Delsarte–Yudin bounds for 96 particles on the sphere S⁸ with the Coulomb repulsion 1/r

N = 96 classical particles lie on the unit sphere in ℝ⁹, and r is the chord between two. The energy E sums 1/r over all 4560 pairs, and E₀ is its minimum.

Bounds are rounded outwards (lower ones down, upper ones up). Gaps come from the printed bounds.

With t = x·y = 1 − r²/2, a pair has f(t) = 1/(2 − 2t)^(1/2). The zonal polynomials of S⁸ are P₁ = t, P₂ = (9t² − 1)/8, P₃ = (11t³ − 3t)/8, P₄ = (143t⁴ − 66t² + 3)/80, P₅ = (39t⁵ − 26t³ + 3t)/16, P₆ = (221t⁶ − 195t⁴ + 39t² − 1)/64, … By the addition theorem, each structure factor S_k = 1 + (1/48) Σ_pairs P_k(t) is a sum of squares. For h = Σ c_k P_k,
E = 4608 c₀ − 48 h(1) + Σ_pairs (f − h) + 48 Σ_(k≥1) c_k S_k,
so E₀ ≥ 4608 c₀ − 48 h(1) if h ≤ f and c₁, c₂, … ≥ 0.

Where should h touch f? The uniform moments are ⟨t^j⟩ = 0, 1/9, 0, 1/33, 0, 5/429, … If S₁ to S_m vanished, a particle's 95 partners would have Σ t^j = 96⟨t^j⟩ − 1 = −1, 29/3, −1, 21/11, −1, 17/143, … up to j = m. Rule m, the Gauss or Radau quadrature for these sums, puts w partners at each root t of a polynomial. As f's derivatives are nonnegative, its Hermite interpolant there is an h ≤ f. Each has c_k ≥ 0, and proves E₀ ≥ 48 Σ w f. The last column is the rule's own 1 + Σ w P_(m+1)(t), which no real configuration can make negative. All entries are calculated from the unrounded t and w.
m | polynomial | t (w) | f(t) | lower bound | S_(m+1)
1 | 95t + 1 | −0.011 (95) | 0.7034 | 3207 | −11
2 | (t + 1)(141t − 13) | −1 (8.94), 0.092 (86.06) | 0.5000, 0.7421 | 3280.3 | −11
3 | 129t² + 12t − 13 | −0.367 (42.17), 0.274 (52.83) | 0.6047, 0.8301 | 3328.92 | −1.5
4 | (t + 1)(143t² − 2t − 13) | −1 (1.13), −0.295 (47.8), 0.309 (46.06) | 0.5000, 0.6215, 0.8504 | 3333.44 | −0.26
5 | 77t³ + 66t² − 9t − 6 | −0.890 (1.88), −0.280 (48.01), 0.313 (45.11) | 0.5143, 0.6250, 0.8530 | 3333.765 | 3.1
At m = 6, the rule has a root outside (−1, 1). Rule 5 has S₇ = 0.87, S₈ = 0.37, S₉ = 0.81, S₁₀ = 1.3, S₁₁ = 1.1, and nothing negative up to k = 20, so by duality those degrees add nothing.

For an explicit h of degree 5, round the nodes to −0.9, −0.9, −0.3, −0.3, 0.3, 0.3 (doubled where h is tangent). Calculated unrounded and shown to 6 decimals, f's divided differences are
order 0: 0.512989, 0.512989, 0.620174, 0.620174, 0.845154, 0.845154
order 1: 0.134997, 0.178641, 0.238528, 0.374968, 0.603682
order 2: 0.072739, 0.099813, 0.227399, 0.38119
order 3: 0.045122, 0.106322, 0.256319
order 4: 0.051, 0.124997
order 5: 0.061664
h = 0.512989 + 0.134997(t + 0.9) + 0.072739(t + 0.9)² + 0.045122(t + 0.9)²(t + 0.3) + 0.051(t + 0.9)²(t + 0.3)² + 0.061664(t + 0.9)²(t + 0.3)²(t − 0.3)
= 0.706739 + 0.352398t + 0.271805t² + 0.245219t³ + 0.180495t⁴ + 0.061664t⁵
= 0.74241 + 0.425745 P₁ + 0.315654 P₂ + 0.208239 P₃ + 0.100976 P₄ + 0.025298 P₅.
Here f − h = (t + 0.9)²(t + 0.3)²(t − 0.3)² f⁽⁶⁾(ξ)/720 ≥ 0, h(1) = 1.81832 and E₀ ≥ 3333.74.

The best of 1000 numerical descents has, numerically, the same distances around every particle. Its pairs lie at t = −1 (×48), −1/3 (×1872), 0 (×768), 1/3 (×1872), where f = 0.5000, 0.6124, 0.7071, 0.8660. Its verified energy gives 3333.765 ≤ E₀ ≤ 3334.619. Random positions average 3401.40, so the correlation energy (the amount that the upper bound saves) is 66.78. Relative to the correlation energy, the gap is 191% at degree 1, 81% at 2, 8.5% at 3, 1.8% at 4 and 1.3% at 5.

Of the remaining gap of 0.854, Σ (f − h) supplies 43.0% (all shares are uncertified, and from unrounded values). Here the trial's pairs are assigned to the relaxed optimum's nearest shell in t:
r | partners, relaxed | partners, trial | share of gap
1.172 | 45.1 | 39 | 4.5%
1.600 | 48.0 | 55 | 36.6%
1.944 | 1.88 | 1 | 1.9%
The S_k supply 57.0%. Forbidding P_k at degree 5 adds the last column to the relative gap. A 0 means zero within the solvers' tolerance.
k | c_k | relaxed S_k | trial S_k | share of gap | loss
1 | 0.427 | 0 | 0 | 0% | 1000%
2 | 0.318 | 0 | 0 | 0% | 189%
3 | 0.212 | 0 | 0 | 0% | 69%
4 | 0.105 | 0 | 0.096 | 57.0% | 7.3%
5 | 0.0272 | 0 | 0 | 0% | 0.48%

No slack term can exceed the gap, so a ground state has every r ≥ 0.39 (by interval bounds on the last f − h; the trial's least is 1.155) and S₁ ≤ 0.854/(48c₁) ≤ 0.042, or |Σx| ≤ 2.1.